Can HeH₈⁹⁺ as a capped square antiprism hold together at any size?

Nuclei 1–4 (charge 1) are at height z = 0.4a, 0.7a from the z axis, at azimuths 0°, 90°, 180° and 270°; nuclei 5–8 (charge 1) are at height z = −0.4a, 0.7a from the z axis, at azimuths 45°, 135°, 225° and 315°; nucleus 9 (charge 2) is at (0,0,a). They are held fixed. An electron in ℝ³, at distances r₁, …, r₉ from them, has H = −½Δ − 1/r₁ − … − 1/r₈ − 2/r₉ in atomic units. Does its ground energy E(a), plus the nuclear repulsion, ever fall below He⁺'s −2? If the charges are multiplied by t, below which t* does some size fall under the scaled atom's −2t²?

Bounds are rounded outwards (lower ones down, upper ones up), with coefficients of −1/a² rounded up and sizes after "up to" rounded down. The gap comes from the printed bounds.

The point group C₄v makes the sites within {1–4} and {5–8} equivalent. The repulsion is u/a with u = 8/0.922 + 8/0.963 + 8/0.990 + 4/1.4 + 8/1.52 + 8/1.57, which with exact distances is between 38.2 and 38.3. So HeH₈⁹⁺ can be bound only where B = a(−2 − E) exceeds u.

Large a. For any vector field F, ‖∇ψ + Fψ‖² ≥ 0 shows that E is above the least value of W = potential + ½div F − ½F². Take F radial, of size Z(1 − r²/(0.46a)²), within 0.46a of each nucleus Z, and zero elsewhere. There the other charges Z′, at distances xa, attract by at most Φ/a + Gr/a², with Φ = Σ Z′/x and G = Σ Z′/(x(x − 0.46)). So W ≥ −Z²/2 − Φ/a − Gr/a² + (Z²r²/2 − 2Zr)/(0.46a)². Minimizing over r leaves −Z²/2 − Φ/a − (2 + 0.2116G/Z)²/(0.4232a²). Outside, W is harmonic, and it jumps up on leaving a sphere, so it is no lower. With exact distances and Φ and G rounded up, E is above the least of these:
site 1: Φ = 2/0.922 + 2/0.963 + 2/0.990 + 1/1.4 + 2/1.52 ≈ 8.3 and G = 2/(0.922×0.462) + 2/(0.963×0.503) + 2/(0.990×0.530) + 1/(1.4×0.94) + 2/(1.52×1.06) ≈ 14.64, giving −0.5 − 8.3/a − 61.5/a²;
site 5: Φ = 2/0.963 + 2/0.990 + 1/1.4 + 2/1.52 + 2/1.57 ≈ 7.41 and G = 2/(0.963×0.503) + 2/(0.990×0.530) + 1/(1.4×0.94) + 2/(1.52×1.06) + 2/(1.57×1.11) ≈ 11.1, giving −0.5 − 7.41/a − 44.7/a²;
site 9: Φ = 4/0.922 + 4/1.57 ≈ 6.9 and G = 4/(0.922×0.462) + 4/(1.57×1.11) ≈ 11.71, giving −2 − 6.9/a − 24.8/a².

Small a. E rises with a (Lieb–Simon) from the united atom's −50, so B ≤ u up to a = 38.2/48 ≥ 0.79. Birman–Schwinger floors carry that on. They keep one shell of Sturmians a site, and overstate the attraction by giving all later shells the next one's strength, 1/2:
E(0.79) ≥ −18.2 covers a ≤ 38.2/16.2, so up to 2.3.
From 2.3 on, the large-a formula gives B ≤ 31.6 ≤ 38.2. So no size of this HeH₈⁹⁺ is bound. It takes one step with one shell (10 ms) and one step with 2 shells (10 ms).

Charges times t, at size a/t, have t² times the energy and t³ times the repulsion, so t* = sup B/u. (Below it the cluster beats one atom and bare nuclei, though it may still break up in other ways.) The floors below use 13 shells, or where starred Neumann bracketing with a sphere around each nucleus. Between rows E rises, and a²E lies above its chord, being a minimum of functions linear in a. That gives a ceiling on B throughout the stretch from the row before. The last column, from Gaussians, is uncertified.
a | E ≥ | B ≤ | B ≤, throughout | B ≈
0.25 | −25.21 | 5.81 | 6.31 | 5.80
0.5 | −16.33 | 7.17 | 7.17 | 7.16
0.75 | −12.18 | 7.64 | 7.64 | 7.63
1 | −9.762 | 7.77 | 7.77 | 7.76
1.25 | −8.188 | 7.74 | 7.78 | 7.73
1.5 | −7.088 | 7.64 | 7.74 | 7.62
2 | −5.689 | 7.38 | 7.64 | 7.34
2.5 | −4.892 | 7.23 | 7.39 | 7.13
3 | −4.408 | 7.23 | 7.28 | 7.02
4 | −3.872 | 7.49 | 7.54 | 6.94
5 | −3.604 | 8.02 | 8.02 | 6.92
6 | −3.464 | 8.79 | 8.79 | 6.91
7.5 | −3.345* | 10.09 | 10.09 | 6.90
10 | −2.928* | 9.28 | 10.14 | 6.90
Beyond 10, the large-a formula gives B ≤ 9.38. At a = 1 a Sturmian trial function has E ≤ −9.754, so B reaches 7.75. The ceiling 10.14 comes from 7.5 ≤ a ≤ 10, where B is really about 6.90, so most of the slack there is in the floors. So 7.75/38.3 ≤ t* ≤ 10.14/38.2, or t* is in [0.202, 0.266], a gap of 32% of the lower end.